Sharing the field among bonds: the XYZ model in a field on a graph of six sites and seven bonds

Each site has a spin ½ with Pauli matrices X, Y, Z, and a string is a product of these. Enclose the lowest eigenvalue E₀ of
  (a) H = −2X₁X₂ − 2Y₁Y₂ − Z₁Z₂ − 2X₁X₃ − 2Y₁Y₃ − Z₁Z₃ − 2X₁X₄ − 2Y₁Y₄ − Z₁Z₄ − 2X₂X₅ − Y₂Y₅ − Z₂Z₅ − 2X₃X₅ − Y₃Y₅ − Z₃Z₅ − 2X₄X₅ − Y₄Y₅ − Z₄Z₅ − 2X₅X₆ − Y₅Y₆ − 8Z₁ − 2Z₂ − 2Z₃ − 2Z₄ − 2Z₅ − 2Z₆
  (b) H = −3X₁X₂ − Y₁Y₂ − 3X₁X₃ − Y₁Y₃ − 3X₁X₄ − Y₁Y₄ − 3X₂X₅ + Z₂Z₅ − 3X₃X₅ + Z₃Z₅ − 3X₄X₅ + Z₄Z₅ + 3X₅X₆ − 2Y₅Y₆ − 8Z₁ − 8Z₂ − 8Z₃ − 8Z₄ − 2Z₅ − Z₆
  (c) H = −2X₁X₂ + Y₁Y₂ + 2Z₁Z₂ − 2X₁X₃ + Y₁Y₃ + 2Z₁Z₃ − 2X₁X₄ + Y₁Y₄ + 2Z₁Z₄ − 3X₂X₅ − 2Y₂Y₅ − 3X₃X₅ − 2Y₃Y₅ − 3X₄X₅ − 2Y₄Y₅ + 2X₅X₆ + Y₅Y₆ − 4Z₁ − 4Z₂ − 4Z₃ − 4Z₄ − 8Z₅ − 4Z₆

Bounds are rounded outwards (lower ones down, upper ones up). Percentages come from the rounded numbers as printed.

(a) Giving each term its own lowest eigenvalue, E₀ ≥ −48. On one bond, ZZ = q = ±1 is conserved, so YY = −qXX and the second Z is q times the first. That leaves two anticommuting strings, so xXX + yYY + zZZ with fields −b and −b′ has the lowest level qz − √((x − qy)² + (b + qb′)²), listed below for q = 1 and then −1. Each site's field may be divided among its bonds so as to raise the total. Split H into the left sides of
  −2X₁X₂ − 2Y₁Y₂ − Z₁Z₂ − 3Z₁ ≥ min(−1 − √(0² + 3²), 1 − √(4² + 3²)) = −4
  −2X₁X₃ − 2Y₁Y₃ − Z₁Z₃ − 2Z₁ − (1/2)Z₃ ≥ min(−1 − √(0² + (5/2)²), 1 − √(4² + (3/2)²)) = −7/2
  −2X₁X₄ − 2Y₁Y₄ − Z₁Z₄ − 3Z₁ ≥ −4
  −2X₂X₅ − Y₂Y₅ − Z₂Z₅ − 2Z₂ ≥ min(−1 − √(1² + 2²), 1 − √(3² + 2²)) = −1 − √5
  −2X₃X₅ − Y₃Y₅ − Z₃Z₅ − (3/2)Z₃ − Z₅ ≥ min(−1 − √(1² + (5/2)²), 1 − √(3² + (1/2)²)) = −1 − √29/2
  −2X₄X₅ − Y₄Y₅ − Z₄Z₅ − 2Z₄ ≥ −1 − √5
  −2X₅X₆ − Y₅Y₆ − Z₅ − 2Z₆ ≥ min(−√(1² + 3²), −√(3² + 1²)) = −√10
So E₀ ≥ −29/2 − 2√5 − √10 − √29/2 ≥ −24.8270.

For an upper bound, take the state with Z₁ = Z₂ = Z₃ = Z₄ = Z₅ = Z₆ = 1. Only products of the fixed strings have nonzero means, so ⟨X₁X₂⟩ = ⟨Y₁Y₂⟩ = ⟨X₁X₃⟩ = ⟨Y₁Y₃⟩ = ⟨X₁X₄⟩ = ⟨Y₁Y₄⟩ = ⟨X₂X₅⟩ = ⟨Y₂Y₅⟩ = ⟨X₃X₅⟩ = ⟨Y₃Y₅⟩ = ⟨X₄X₅⟩ = ⟨Y₄Y₅⟩ = ⟨X₅X₆⟩ = ⟨Y₅Y₆⟩ = 0, ⟨Z₁Z₂⟩ = ⟨Z₁Z₃⟩ = ⟨Z₁Z₄⟩ = ⟨Z₂Z₅⟩ = ⟨Z₃Z₅⟩ = ⟨Z₄Z₅⟩ = 1. This gives ⟨H⟩ = −1 − 1 − 1 − 1 − 1 − 1 − 8 − 2 − 2 − 2 − 2 − 2 = −24.

Hence −24.8270 ≤ E₀ ≤ −24, a gap of 3.4% of the trial energy's depth below the spectrum's mean (at 0). Numerically (uncertified) E₀ ≈ −24.4828, so the upper bound has 58% of the slack.

(b) Term by term, E₀ ≥ −64. Split H into the left sides of
  −3X₁X₂ − Y₁Y₂ − 3Z₁ − Z₂ ≥ min(−√(2² + 4²), −√(4² + 2²)) = −2√5
  −3X₁X₃ − Y₁Y₃ − (7/2)Z₁ − Z₃ ≥ min(−√(2² + (9/2)²), −√(4² + (5/2)²)) = −√97/2
  −3X₁X₄ − Y₁Y₄ − (3/2)Z₁ − 2Z₄ ≥ min(−√(2² + (7/2)²), −√(4² + (1/2)²)) = −√65/2
  −3X₂X₅ + Z₂Z₅ − 7Z₂ − Z₅ ≥ min(1 − √(3² + 8²), −1 − √(3² + 6²)) = −1 − 3√5
  −3X₃X₅ + Z₃Z₅ − 7Z₃ − Z₅ ≥ −1 − 3√5
  −3X₄X₅ + Z₄Z₅ − 6Z₄ − Z₅ ≥ min(1 − √(3² + 7²), −1 − √(3² + 5²)) = −1 − √34
  3X₅X₆ − 2Y₅Y₆ + Z₅ − Z₆ ≥ min(−√(5² + 0²), −√(1² + 2²)) = −5
So E₀ ≥ −8 − 8√5 − √34 − √65/2 − √97/2 ≥ −40.6751.

For an upper bound, start from the state with Z₁ = Z₂ = Z₃ = Z₄ = Y₅Y₆ = 1, X₅X₆ = −1. With c = cos θ and s = sin θ, U = exp(iθG/2) has U†PU = cP + i·sPG if P anticommutes with G. Apply U in turn for
  G = Y₂X₅, c₁ = 24/25, s₁ = −7/25
  G = Y₄X₅, c₂ = 24/25, s₂ = −7/25
  G = Y₃X₅, c₃ = 24/25, s₃ = −7/25
Only products of the fixed strings have nonzero means in the starting state, so ⟨X₁X₂⟩ = ⟨Y₁Y₂⟩ = ⟨X₁X₃⟩ = ⟨Y₁Y₃⟩ = ⟨X₁X₄⟩ = ⟨Y₁Y₄⟩ = ⟨Z₂Z₅⟩ = ⟨Z₃Z₅⟩ = ⟨Z₄Z₅⟩ = ⟨Z₅⟩ = ⟨Z₆⟩ = 0, ⟨X₂X₅⟩ = −s₁ = 7/25, ⟨X₃X₅⟩ = −s₃ = 7/25, ⟨X₄X₅⟩ = −s₂ = 7/25, ⟨X₅X₆⟩ = −1, ⟨Y₅Y₆⟩ = c₁c₂c₃ = 13824/15625, ⟨Z₁⟩ = 1, ⟨Z₂⟩ = c₁ = 24/25, ⟨Z₃⟩ = c₃ = 24/25, ⟨Z₄⟩ = c₂ = 24/25. This gives ⟨H⟩ = −3·(7/25) − 3·(7/25) − 3·(7/25) + 3·(−1) − 2·(13824/15625) − 8 − 8·(24/25) − 8·(24/25) − 8·(24/25) ≤ −38.3294.

Hence −40.6751 ≤ E₀ ≤ −38.3294, a gap of 6.1% of the trial energy's depth below the spectrum's mean (at 0). Numerically E₀ ≈ −39.1383, so the lower bound has 66% of the slack.

(c) Term by term, E₀ ≥ −61. Split H into the left sides of
  −2X₁X₂ + Y₁Y₂ + 2Z₁Z₂ − (3/2)Z₁ − (3/2)Z₂ ≥ min(2 − √(3² + 3²), −2 − √(1² + 0²)) = −3
  −2X₁X₃ + Y₁Y₃ + 2Z₁Z₃ − (3/2)Z₁ − (3/2)Z₃ ≥ −3
  −2X₁X₄ + Y₁Y₄ + 2Z₁Z₄ − Z₁ − (3/2)Z₄ ≥ min(2 − √(3² + (5/2)²), −2 − √(1² + (1/2)²)) = −2 − √5/2
  −3X₂X₅ − 2Y₂Y₅ − (5/2)Z₂ − (5/2)Z₅ ≥ min(−√(1² + 5²), −√(5² + 0²)) = −√26
  −3X₃X₅ − 2Y₃Y₅ − (5/2)Z₃ − (5/2)Z₅ ≥ −√26
  −3X₄X₅ − 2Y₄Y₅ − (5/2)Z₄ − (5/2)Z₅ ≥ −√26
  2X₅X₆ + Y₅Y₆ − (1/2)Z₅ − 4Z₆ ≥ min(−√(1² + (9/2)²), −√(3² + (7/2)²)) = −√85/2
So E₀ ≥ −8 − √5/2 − 3√26 − √85/2 ≥ −29.0249.

For an upper bound, take these blocks side by side (unnormalized, with Z = 1 on ↑):
  2|↑↑⟩ − |↑↓⟩ − 2|↓↑⟩ + |↓↓⟩ on sites 1 and 3, with ⟨X₁⟩ = −1, ⟨Y₁⟩ = ⟨Z₁⟩ = ⟨Y₃⟩ = ⟨Y₁Y₃⟩ = ⟨Z₁Z₃⟩ = 0, ⟨X₃⟩ = −4/5, ⟨Z₃⟩ = 3/5, ⟨X₁X₃⟩ = 4/5
  7|↑↑⟩ − 3|↑↓⟩ − 3|↓↑⟩ + |↓↓⟩ on sites 2 and 5, with ⟨X₂⟩ = ⟨X₅⟩ = −12/17, ⟨Y₂⟩ = ⟨Y₅⟩ = 0, ⟨Z₂⟩ = ⟨Z₅⟩ = 12/17, ⟨X₂X₅⟩ = 8/17, ⟨Y₂Y₅⟩ = 1/17
  2|↑⟩ − |↓⟩ on site 4, with ⟨X₄⟩ = −4/5, ⟨Y₄⟩ = 0, ⟨Z₄⟩ = 3/5
  5|↑⟩ + |↓⟩ on site 6, with ⟨X₆⟩ = 5/13, ⟨Y₆⟩ = 0, ⟨Z₆⟩ = 12/13
A term's mean is the product of its parts' means in the blocks. This gives ⟨H⟩ = −2·(−1)·(−12/17) − 2·(4/5) − 2·(−1)·(−4/5) − 3·(8/17) − 2·(1/17) − 3·(−4/5)·(−12/17) − 3·(−4/5)·(−12/17) + 2·(−12/17)·(5/13) − 4·(12/17) − 4·(3/5) − 4·(3/5) − 8·(12/17) − 4·(12/13) = −2298/85 ≤ −27.0352.

Hence −29.0249 ≤ E₀ ≤ −27.0352, a gap of 7.4% of the trial energy's depth below the spectrum's mean (at 0). Numerically E₀ ≈ −27.5770, so the lower bound has 73% of the slack.